A correlation in the three-state Potts ferromagnet on the kagome lattice

The infinite kagome lattice has sites A, B and C in each cell (x,y). The bonds are A–B, A–B(−1,0), A–C, A–C(0,−1), B–C, B–C(1,−1) and their translates, where a bare letter means cell 0. Each site has one of the colours a, b, c, and δᵢⱼ is 1 for equal colours and 0 otherwise. The Boltzmann weight has a factor (4/3)^δᵢⱼ for each bond. Bound ⟨δᵢⱼ⟩ on sites B and C, averaged over the lattice's symmetries, in any periodic Gibbs state.

Bounds are rounded outwards (lower ones down, upper ones up), and the gaps between them come from the printed numbers.

Averaging over lattice symmetries and permuting the colours keeps a state Gibbs. In a Gibbs state any finite set of free sites has Boltzmann probabilities given its boundary (the Dobrushin–Lanford–Ruelle equations), but the boundary's distribution is unknown. So any quantity's average lies between its least and greatest conditional mean, and terms that average to zero by symmetry may be added to it first. The tables give these conditional means, with one boundary state for each distinct row of means, and in each ⟨X⟩ is the wanted average.

Let site 0 = A be free, with the boundary 1 = B, 2 = B(−1,0), 3 = C, 4 = C(0,−1). Take X = (δ₀₁ + δ₀₂ + δ₀₃ + δ₀₄)/4 and Y = (δ₁₃ + δ₂₄)/2. By symmetry ⟨X⟩ = ⟨Y⟩.
boundary | odds a:b:c | X | Y | X + (2/7)(X − Y)
aaaa | 256:81:81 | 128/209 | 1 | 0.5017
aaab | 64:36:27 | 57/127 | 1/2 | 0.434
aabb | 16:16:9 | 16/41 | 0 | 144/287
aabc | 4:3:3 | 7/20 | 0 | 0.450
abab | 16:16:9 | 16/41 | 1 | 0.216
abac | 4:3:3 | 7/20 | 1/2 | 0.307
X is least at aabc and abac, so ⟨X⟩ ≥ 7/20. X + (2/7)(X − Y) is greatest at aabb, so ⟨X⟩ ≤ 144/287.

Let sites 0 = B(−1,0) and 1 = A be free, with the boundary 2 = A(−1,0), 3 = C(−1,0), 4 = C(0,−1), 5 = B, 6 = C. Take X = δ₀₁, Y = (δ₀₂ + δ₀₃ + δ₀₄ + δ₁₄ + δ₁₅ + δ₁₆ + δ₂₃ + δ₅₆)/8, V = (δ₂₃ + δ₅₆)/2 and W = (δ₀₄ + δ₁₄)/2. By symmetry ⟨X⟩ = ⟨Y⟩, ⟨X⟩ = ⟨V⟩ and ⟨W⟩ = ⟨V⟩.
boundary | X | Y | V | W | X + (45/13)(X − Y) − (41/16)(X − V) + (3/2)(W − V) | X + (20/11)(X − Y) − (29/27)(X − V) + (21/38)(W − V)
aaaaa | 0.4694 | 0.6740 | 1 | 0.5653 | 0.469 | 0.427
aaaab | 172/397 | 0.485 | 1/2 | 0.504 | 0.431 | 0.413
aaabb | 52/131 | 0.6009 | 1 | 0.4432 | 0.401 | 0.366
aaabc | 2/5 | 107/236 | 1/2 | 0.448305 | 0.393897 | 0.382
aabaa | 13/31 | 0.552 | 1 | 0.322 | 0.431 | 0.427
aabab | 155/381 | 0.423556 | 1/2 | 97/254 | 0.411 | 0.411
aabac | 2/5 | 59/148 | 1/2 | 243/740 | 0.403 | 0.415
aabbc | 16/41 | 0.420 | 1/2 | 0.384 | 0.394 | 0.390
aabcc | 0.381 | 0.543 | 1 | 0.325 | 0.394 | 0.378
abaab | 13/31 | 0.3019 | 0 | 0.4429 | 0.416 | 0.427
abaac | 0.4123 | 0.3005 | 0 | 0.4438 | 0.408 | 0.418
ababc | 2/5 | 81/296 | 0 | 287/740 | 0.394 | 0.414
abcab | 2/5 | 1/4 | 0 | 1/3 | 0.394 | 0.42731
X + (45/13)(X − Y) − (41/16)(X − V) + (3/2)(W − V) is least at aaabc, so ⟨X⟩ ≥ 0.3938. X + (20/11)(X − Y) − (29/27)(X − V) + (21/38)(W − V) is greatest at abcab, so ⟨X⟩ ≤ 0.4274.

Let sites 0 = C(0,−1), 1 = B(−1,0) and 2 = A be free, with the boundary 3 = A(0,−1), 4 = B(0,−1), 5 = A(−1,0), 6 = C(−1,0), 7 = B, 8 = C. Take X = (δ₀₁ + δ₀₂ + δ₁₂)/3 and Y = (δ₃₄ + δ₅₆ + δ₇₈)/3. By symmetry ⟨X⟩ = ⟨Y⟩.
boundary | X | Y | X − (1/71)(X − Y) | X + (1/32)(X − Y)
aaaaaa | 0.44462 | 1 | 0.452 | 0.4273
aaaaab | 0.4251 | 2/3 | 0.429 | 0.418
aaaabb | 0.407 | 1 | 0.415 | 0.388
aaaabc | 0.408 | 2/3 | 0.412 | 0.400
aaabab | 0.4149 | 1/3 | 0.414 | 0.417
aaabac | 0.412 | 1/3 | 0.411 | 0.414
aaabbb | 0.406 | 2/3 | 0.410 | 0.398
aaabbc | 0.403 | 1/3 | 0.402 | 0.405
aaabcc | 0.398 | 2/3 | 0.402 | 0.390
aabbcc | 0.38957 | 1 | 0.398 | 0.370
aabcbc | 0.399 | 1/3 | 0.398 | 0.401
ababab | 0.414 | 0 | 0.408 | 0.427
ababac | 0.40724 | 0 | 0.402 | 0.420
abacbc | 0.403435 | 0 | 0.39775 | 0.416
X − (1/71)(X − Y) is least at abacbc, so ⟨X⟩ ≥ 0.3977. X + (1/32)(X − Y) is greatest at aaaaaa, so ⟨X⟩ ≤ 0.4273.

Using every such identity gives a linear program for the boundary states' probabilities. Each row below adds one set of free sites, which replaces any that it contains. Gaps are relative to |⟨δᵢⱼ⟩ − 1/3|, the distance from random states, which is 0.0743 at the last row's midpoint.
region added | unknowns | ⟨δᵢⱼ⟩ ≥ | ⟨δᵢⱼ⟩ ≤ | gap | time
each single site | 8 | 0.350 | 0.502 | 205% | <0.01 s
B(−1,0), A | 25 | 0.396 | 0.428 | 43% | 0.01 s
C(0,−1), B(−1,0), A | 31 | 0.398 | 0.428 | 40% | 0.01 s
A, B, A(1,0) | 101 | 0.401 | 0.420 | 26% | 0.05 s
A, C, B(−1,1), A(0,1) | 365 | 0.4056 | 0.4097 | 5.5% | 0.9 s
B(0,−1), C(0,−1), A(1,−1), A, B | 561 | 0.4056 | 0.4097 | 5.5% | 4 s
B(0,−1), C(0,−1), A(1,−1), C(1,−1), A, B | 387 | 0.4056 | 0.4097 | 5.5% | 1 s

In row 4, the range is [0.389, 0.445] from one region and its own symmetries alone, the same with identities between single sites and [0.400, 0.420] with those between pairs. The largest shifts, in total variation, that each neighbour alone can cause in a site's distribution sum to as much as 4×592/5207 ≈ 0.455, so Dobrushin's criterion proves the Gibbs state unique. With the weight (4/3)^(δᵢⱼ) changed to w^(δᵢⱼ), row 4 gives [0.355, 0.357] at w = 11/10, [0.375, 0.382] at w = 6/5, [0.450, 0.540] at w = 5/3 and [0.524, 0.846] at w = 5/2.